Is there a gap in a qutrit chain with the moves 02 ↔ 11 and 12 ↔ 21?

Each site of an infinite chain has the states |0⟩, |1⟩, |2⟩, and H = Σhᵢ, where hᵢ acts on 2 consecutive sites as 2P₁ + 2P₂ + P₃, with orthogonal projectors on
P₁: 3|02⟩ − 2|11⟩
P₂: 3|12⟩ − 2|21⟩
P₃: the span of |01⟩, |20⟩, |22⟩
Bound Δ, the infimum of the positive spectrum over all finite defects and domain walls between zero-energy states.

All bounds are rounded outwards (lower ones down, upper ones up). The percentage width comes from the printed bounds, as does the percentage after “at least”, which is rounded down.

The moves conserve the count N(1) + 2N(2). Up to period 3, the repeating pattern on which no term acts is 0.

Upper bounds. H maps a finite defect in such patterns only to other shapes and positions of it, and any positive level among these is at least Δ. A search of hundreds of defects for low levels gave these examples:
- …000 201 000… and …000 1101 000… form a closed class, which stays in place. On it 13H = [[44,−12], [−12,34]]. Here the lowest level is 2.
- …000 1 000… cannot move. On it H = 1.
- …000 12 000…, …000 21 000…, …000 111 000… and …000 102 000… form a closed class, which stays in place. On it 13H = [[44,−12,0,0], [−12,26,−12,0], [0,−12,29,−12], [0,0,−12,44]]. Here the lowest level is at most 0.8491.

On 3 sites, h₁+h₂ splits the strings on which it acts into connected classes:
001 (and 3 more with this spectrum): 1
002 011: [[18,−12], [−12,21]]/13, characteristic polynomial 13x² − 39x + 18, eigenvalues (39 − 3√65)/26, (39 + 3√65)/26
012 021 102 111: [[31,−12,0,0], [−12,26,0,−12], [0,0,18,−12], [0,−12,−12,16]]/13, characteristic polynomial 2197x⁴ − 15379x³ + 33800x² − 23660x + 1152, eigenvalues 0.0525, 1.30, 2.28, 3.37
020 110 (and 1 more with this spectrum): [[31,−12], [−12,8]]/13, characteristic polynomial 13x² − 39x + 8, eigenvalues (39 − √1105)/26, (39 + √1105)/26
022 112 121 202 211: [[31,−12,0,0,0], [−12,26,−12,0,0], [0,−12,26,0,−12], [0,0,0,31,−12], [0,0,−12,−12,16]]/13, eigenvalues 0.165, 1.05, 2.25, 2.98, …
122 212 221: [[31,−12,0], [−12,26,−12], [0,−12,21]]/13, characteristic polynomial (x − 2)(169x² − 676x + 363), eigenvalues (26 − √313)/13, 2, (26 + √313)/13
201 (and 2 more with this spectrum): 2

A short certificate, checked exactly, is M = 0.17{h₁,h₂} + 0.4{h₂,h₃} + 0.43{h₃,h₄} + 0.2{h₁,h₃} + 0.8{h₂,h₄} + {h₁,h₄} + ΣᵢΣ_P aᵢ(P) g(P) Pᵢ ≥ 0, where h = Σg(P) P:
projector | g | a₁, a₂, a₃, a₄ | g − Σa
P₁ | 2 | 0.2, 0.55, 0.75, 0.26 | 0.24
P₂ | 2 | 0.15, 0.45, 0.8, 0.36 | 0.24
P₃ | 1 | 0.01, 0.28, 0.45, 0.02 | 0.24
The anticommutators have total weight 1 at each distance up to 3, as in H², and farther terms commute and have products ≥ 0. So the translates of M add up to at most H² − 0.24H, and Δ ≥ 0.24.

Lower bounds. Let εₘ be the least nonzero level of m consecutive terms with open ends. Terms more than 1 apart commute, so their products are ≥ 0, and ‖h‖ ≤ 2. Squaring the block and adding its translates, as Knabe did, then gives Δ ≥ (mεₘ − 2)/(m − 1), which no length below makes positive. Gosset and Mozgunov's weights j(m + 1 − j) on the terms give (28/27)(ε₆ − 3/14) at m = 6. More flexibly, a semidefinite program makes Σᵢⱼhᵢhⱼ/(m − |i − j|) − γΣhᵢ/m + Y⊗1 − 1⊗Y ≥ 0 on the block, where Y acts on the excited states of m − 1 terms, within each class of strings that they connect. Over all translates Y cancels and only distant products are missing, so H² ≥ γH and Δ ≥ γ.
m | largest matrix | εₘ ≥ | in the class of | Gosset–Mozgunov | unknowns in Y | γ | seconds
2 | 5 | 0.0525 | 012 | none | 5 | fails (≈ −0.92) | 0.03
3 | 12 | 0.1437 | 0022 | none | 47 | 0.256 | 0.1
4 | 30 | 0.2203 | 00122 | none | 256 | 0.505 | 0.4
5 | 76 | 0.2214 | 020000 | none | 1557 | 0.648 | 2
6 | 196 | 0.2214 | 0200000 | 0.00737 | – | not run | 0.2

What mattered at m = 5. Each version of that inequality is limited by a worst block state (uncertified), whose products at distance 0, 1, … add up to about the best γ, in units of its energy. With Y = 0 it has 34, 66, ≈0, ≈0, ≈0% of its energy on successive terms (averaged over degenerate states), whereas Y forces equal shares.
version | % of its energy in the leading parts of h | products by distance | γ
Y = 0 | P₃: 66, P₁: 17, P₂: 17 | 1.339, −1.393, ≈0, ≈0, ≈0 | none
no products beyond distance 1 | P₃: 56, P₂: 28, P₁: 16 | 1.437, −1.521 | none
full | P₃: 58, P₂: 26, P₁: 16 | 1.418, −1.413, 0.378, 0.184, 0.082 | 0.648

So 0.648 ≤ Δ ≤ 0.8491, a width of 24% of the upper bound. The level ε₆ ≤ 0.2215, with 30, 70, ≈0, ≈0, ≈0, ≈0% of its energy on successive terms (averaged over its degenerate states), lies at least 65% below Δ: the ends put it inside the bulk gap.